A ladder of bounds on the lowest ¹A₁, ³T₂ and ¹T₂ levels of HeH₄⁴⁺ (centred tetrahedron, R = 2 bohr)

Two electrons move in the continuum around fixed nuclei: H(1), H(2), H(3) and H(4) form a regular tetrahedron, at a distance R from He at its centre, where R = 2. In atomic units Ĥ = h₁ + h₂ + 1/r₁₂, with h = −∇²/2 − 2/r_He − 1/r_H(1) − 1/r_H(2) − 1/r_H(3) − 1/r_H(4). Energies omit the nuclear repulsion, 4·2/2 + 6·1/3.266 ≈ 5.837. The point group is Td, with He at (0, 0, 0) and H(1) at (1.15, 1.15, 1.15) and the others placed by symmetry. In each of the sectors ¹A₁ (totally symmetric), ³T₂ (transforming like z) and ¹T₂, the levels are E₀ ≤ E₁ ≤ …, with each multiplet counted once. Enclose E₀.

Bounds are rounded outwards (lower ones and ρ down, upper ones up). Percentage gaps come from the printed numbers.

The simplest bound unites the centres. With the hydrogen-like g_A = −∇²/2 − 6/r_A, h = (1/3)g_He + (1/6)g_H(1) + (1/6)g_H(2) + (1/6)g_H(3) + (1/6)g_H(4), so dropping the repulsion and filling each g's shells gives at least −36 for singlets (1s²) and −22.5 for triplets (1s 2s). The states of h below −0.89 are counted by the eigenvalues above 1 of its Birman–Schwinger kernel. Expanding that in 1925 Sturmians, with a bound on the rest, shows that eigenvalue number 27 is at most 0.968, so there are only 26: 4×a₁ + 5×t₂ + 2×e + t₁. Gaussian orbitals |i⟩ approximate those, and 2×t₂ + 2×a₁ + e more allow for correlation. Bounds on their residuals prove h ≥ Σ eᵢ|i⟩⟨i| − 0.89(1 − P), where P projects on all 36. These are the main ones used below, with their radius about the centre of charge, their mean inverse distance from each kind of centre (which shows where they sit) and their e:

orbital | √⟨r²⟩ | ⟨1/r_He⟩ | ⟨1/r_H(1)⟩ | e
1a₁ | 0.864 | 2.00 | 0.50 | −4.004
1t₂ | 1.93 | 0.64 | 0.54 | −2.414
2a₁ | 2.17 | 0.79 | 0.52 | −2.261
2t₂ | 2.37 | 0.52 | 0.46 | −1.703
3t₂ | 3.4 | 0.44 | 0.34 | −1.321
3a₁ | 3.5 | 0.35 | 0.36 | −1.246
4a₁ | 3.4 | 0.50 | 0.36 | −1.201
4t₂ | 3.6 | 0.33 | 0.32 | −1.058

¹A₁ has 6·7/2 (a₁⊗a₁) + 7·8/2 (t₂⊗t₂) + 3·4/2 (e⊗e) + 1·2/2 (t₁⊗t₁) = 56 configurations. ³T₂ has 6·7 (a₁⊗t₂) + 7·6/2 (t₂⊗t₂) + 7·3 (t₂⊗e) + 7·1 (t₂⊗t₁) + 3·1 (e⊗t₁) = 94 configurations. ¹T₂ has 6·7 (a₁⊗t₂) + 7·8/2 (t₂⊗t₂) + 7·3 (t₂⊗e) + 7·1 (t₂⊗t₁) + 3·1 (e⊗t₁) + 1·2/2 (t₁⊗t₁) = 102 configurations. Without repulsion a configuration has its bare energy, the sum of its e. A state with an electron outside P is only known to lie above −4.004 − 0.89 = −4.894, a ceiling on every bound from these orbitals. Bazley's projection restores part of the repulsion: by Cauchy–Schwarz, 1/r₁₂ is at least the operator that is (Q r₁₂ Q)⁻¹ on a set Q of configurations and 0 elsewhere, so that replacement lowers every level.

Alone in Q, a configuration is lifted by 1/⟨r₁₂⟩, which is less than its true ⟨1/r₁₂⟩, while the others stay at their bare energies. The lowest few are:

sector | configuration | bare | ⟨r₁₂⟩ | bare + 1/⟨r₁₂⟩ | ⟨1/r₁₂⟩
¹A₁ | (1a₁)² | −4.004 − 4.004 = −8.008 | 1.093 | −7.09 | 1.25
¹A₁ | 1a₁ 2a₁ | −4.004 − 2.261 = −6.265 | 2.132 | −5.80 | 0.700
¹A₁ | 1a₁ 3a₁ | −4.004 − 1.246 = −5.250 | 3.419 | −4.96 | 0.346
¹A₁ | 1a₁ 4a₁ | −4.004 − 1.201 = −5.205 | 3.217 | −4.89 | 0.448
³T₂ | 1a₁ 1t₂ | −4.004 − 2.414 = −6.418 | 2.074 | −5.94 | 0.557
³T₂ | 1a₁ 2t₂ | −4.004 − 1.703 = −5.707 | 2.387 | −5.29 | 0.485
³T₂ | 1a₁ 3t₂ | −4.004 − 1.321 = −5.325 | 3.248 | −5.02 | 0.388
³T₂ | 1a₁ 4t₂ | −4.004 − 1.058 = −5.062 | 3.479 | −4.77 | 0.326
¹T₂ | 1a₁ 1t₂ | −4.004 − 2.414 = −6.418 | 1.874 | −5.88 | 0.671
¹T₂ | 1a₁ 2t₂ | −4.004 − 1.703 = −5.707 | 2.347 | −5.28 | 0.526
¹T₂ | 1a₁ 3t₂ | −4.004 − 1.321 = −5.325 | 3.204 | −5.01 | 0.445
¹T₂ | 1a₁ 4t₂ | −4.004 − 1.058 = −5.062 | 3.477 | −4.77 | 0.329

With Q made of all configurations of the lowest orbitals (43 s in all), each sector's first two levels are bounded as follows:

orbitals | size of Q in ¹A₁ | E₀ ≥ | E₁ ≥ | size of Q in ³T₂ | E₀ ≥ | E₁ ≥ | size of Q in ¹T₂ | E₀ ≥ | E₁ ≥
1 | 1 | −7.093 | −6.265 | 0 | −6.418 | −5.707 | 0 | −6.418 | −5.707
4 | 2 | −7.084 | −6.265 | 1 | −5.936 | −5.707 | 2 | −5.881 | −5.707
5 | 4 | −7.045 | −5.725 | 2 | −5.929 | −5.707 | 3 | −5.881 | −5.707
8 | 6 | −7.042 | −5.725 | 5 | −5.925 | −5.325 | 7 | −5.876 | −5.325
13 | 10 | −7.036 | −5.723 | 12 | −5.911 | −5.282 | 15 | −5.856 | −5.268
18 | 18 | −7.027 | −5.701 | 22 | −5.911 | −5.279 | 26 | −5.855 | −5.265
26 | 29 | −7.026 | −5.700 | 47 | −5.910 | −5.270 | 53 | −5.854 | −5.255
30 | 40 | −7.006 | −5.687 | 65 | −5.900 | −5.268 | 72 | −5.838 | −5.254
36 | 56 | −6.975 | −5.651 | 94 | −5.897 | −5.259 | 102 | −5.834 | −5.244

For a normalized ψ of K symmetrized correlated Gaussians, λ = ⟨Ĥ⟩ is an upper bound and r = (Ĥ − λ)ψ is the residual. If λ < ρ ≤ E₁, then (Ĥ − E₀)(Ĥ − ρ) ≥ 0, which gives Temple's E₀ ≥ λ − ‖r‖²/(ρ − λ). Even with half its kinetic energy, h is certified to stay above −6.8. So with T the electrons' kinetic energy and any s > 0, Ĥ + c ≥ (T + s)/2 for c = 13.6 + s/2. Dividing the product by Ĥ + c discounts the residual's short wavelengths, and gives the weighted bound E₀ ≥ λ − μ(ρ + c)/(ρ − λ) for a certified μ ≥ 2⟨r|(T + s)⁻¹|r⟩. Both norms are rounded up far enough to cover the rounding of λ.

¹A₁ has ρ = −5.651, s = 5 and c = 16.1:

K | λ | ‖r‖² | μ | Temple's bound | weighted bound | seconds
1 | −6.566 | 7.38 | 0.466 | −14.64 | −11.888 | 0.3
2 | −6.812 | 6.60 | 0.158 | −12.50 | −8.234 | 0.5
4 | −6.875 | 4.31 | 0.0502 | −10.40 | −7.304 | 1.3
8 | −6.897 | 2.42 | 0.0125 | −8.84 | −7.002 | 2.8
16 | −6.9025 | 1.44 | 0.00213 | −8.06 | −6.9203 | 7.8
32 | −6.90339 | 0.461 | 0.000194 | −7.272 | −6.90501 | 24
64 | −6.903472 | 0.169 | 1.38×10⁻⁵ | −7.039 | −6.903588 | 81

In the last row ρ − λ = 1.252472, so the weighted bound subtracts 1.38×10⁻⁵·10.449/1.252472 ≤ 0.000116.

³T₂ has ρ = −5.259, s = 5 and c = 16.1:

K | λ | ‖r‖² | μ | Temple's bound | weighted bound | seconds
2 | −5.773 | 4.68 | 0.151 | −14.88 | −8.958 | 0.3
4 | −5.850 | 3.31 | 0.0499 | −11.46 | −6.766 | 0.5
8 | −5.878 | 2.09 | 0.0150 | −9.26 | −6.141 | 1.0
16 | −5.8848 | 1.21 | 0.00358 | −7.82 | −5.9469 | 2.6
32 | −5.88647 | 0.452 | 0.000484 | −6.607 | −5.89484 | 7.6
64 | −5.88667 | 0.195 | 5.88×10⁻⁵ | −6.198 | −5.88769 | 27
128 | −5.886697 | 0.0873 | 7.37×10⁻⁶ | −6.026 | −5.886825 | 120

In the last row ρ − λ = 0.627697, so the weighted bound subtracts 7.37×10⁻⁶·10.841/0.627697 ≤ 0.000128.

¹T₂ has ρ = −5.244, s = 5 and c = 16.1:

K | λ | ‖r‖² | μ | Temple's bound | weighted bound | seconds
2 | −5.694 | 5.08 | 0.162 | −17.0 | −9.603 | 0.2
4 | −5.779 | 3.59 | 0.0552 | −12.49 | −6.900 | 0.5
8 | −5.802 | 2.42 | 0.0203 | −10.14 | −6.197 | 1.2
16 | −5.8131 | 1.32 | 0.00480 | −8.14 | −5.9047 | 3.0
32 | −5.8152 | 0.571 | 0.000760 | −6.815 | −5.8297 | 9.1
64 | −5.81557 | 0.234 | 8.29×10⁻⁵ | −6.225 | −5.81715 | 32
128 | −5.815610 | 0.0992 | 1.08×10⁻⁵ | −5.990 | −5.815816 | 120

In the last row ρ − λ = 0.571610, so the weighted bound subtracts 1.08×10⁻⁵·10.856/0.571610 ≤ 0.000206.

Here are the lower bounds together. In brackets is each one's gap to the best upper bound, relative to the ionization energy (the ion's ground energy, from a separate trial function, less this level's upper bound: −4.002 + 6.903 = 2.901 for ¹A₁, −4.002 + 5.886 = 1.884 for ³T₂, −4.002 + 5.815 = 1.813 for ¹T₂).

method | ¹A₁ | ³T₂ | ¹T₂
united centres | −36 (1003%) | −22.5 (882%) | −36 (1665%)
bare | −8.008 (38%) | −6.418 (28%) | −6.418 (33%)
Bazley, one configuration | −7.093 (6.5%) | −5.936 (2.6%) | −5.885 (3.8%)
Bazley, 36 orbitals | −6.975 (2.5%) | −5.897 (0.55%) | −5.834 (1.0%)
Temple | −7.039 (4.7%) | −6.026 (7.4%) | −5.990 (9.6%)
weighted | −6.903588 (0.0040%) | −5.886825 (0.0068%) | −5.815816 (0.011%)
E₀ ∈ | [−6.903588, −6.903472] | [−5.886825, −5.886697] | [−5.815816, −5.815610]

³T₂ − ¹A₁ is in [1.016647, 1.016891], and the first row whose bound on ³T₂ proves that order is "bare". ¹T₂ − ¹A₁ is in [1.087656, 1.087978], and the first row whose bound on ¹T₂ proves that order is "bare". Adding at least 5.837 for the centres puts ¹A₁ above −1.067, at least 1.780 above separated ground-state He + H⁺ + H⁺ + H⁺ + H⁺ (at most −(2 − 5/16)² ≤ −2.847, by a screened 1s² trial function). Adding at least 5.837 for the centres puts ³T₂ above −0.050, at least 2.450 above separated ground-state He⁺ + H + H⁺ + H⁺ + H⁺ (−2 − 1/2 = −2.5). The lowest triplet is ³T₂, as the same methods give ³A₁ ≥ −5.781, ³E ≥ −5.127 and at least −4.894 in every other sector. The last trial functions have these means, which are not bounds (Σ runs over the electrons, and equivalent centres are averaged):

state | kinetic energy | r₁₂ | 1/r₁₂ | Σ1/r_He | Σ1/r_H(1)
¹A₁ | 2.979 | 1.38 | 0.960 | 3.402 | 1.010
³T₂ | 2.788 | 2.27 | 0.503 | 2.512 | 1.039
¹T₂ | 2.881 | 2.20 | 0.541 | 2.543 | 1.038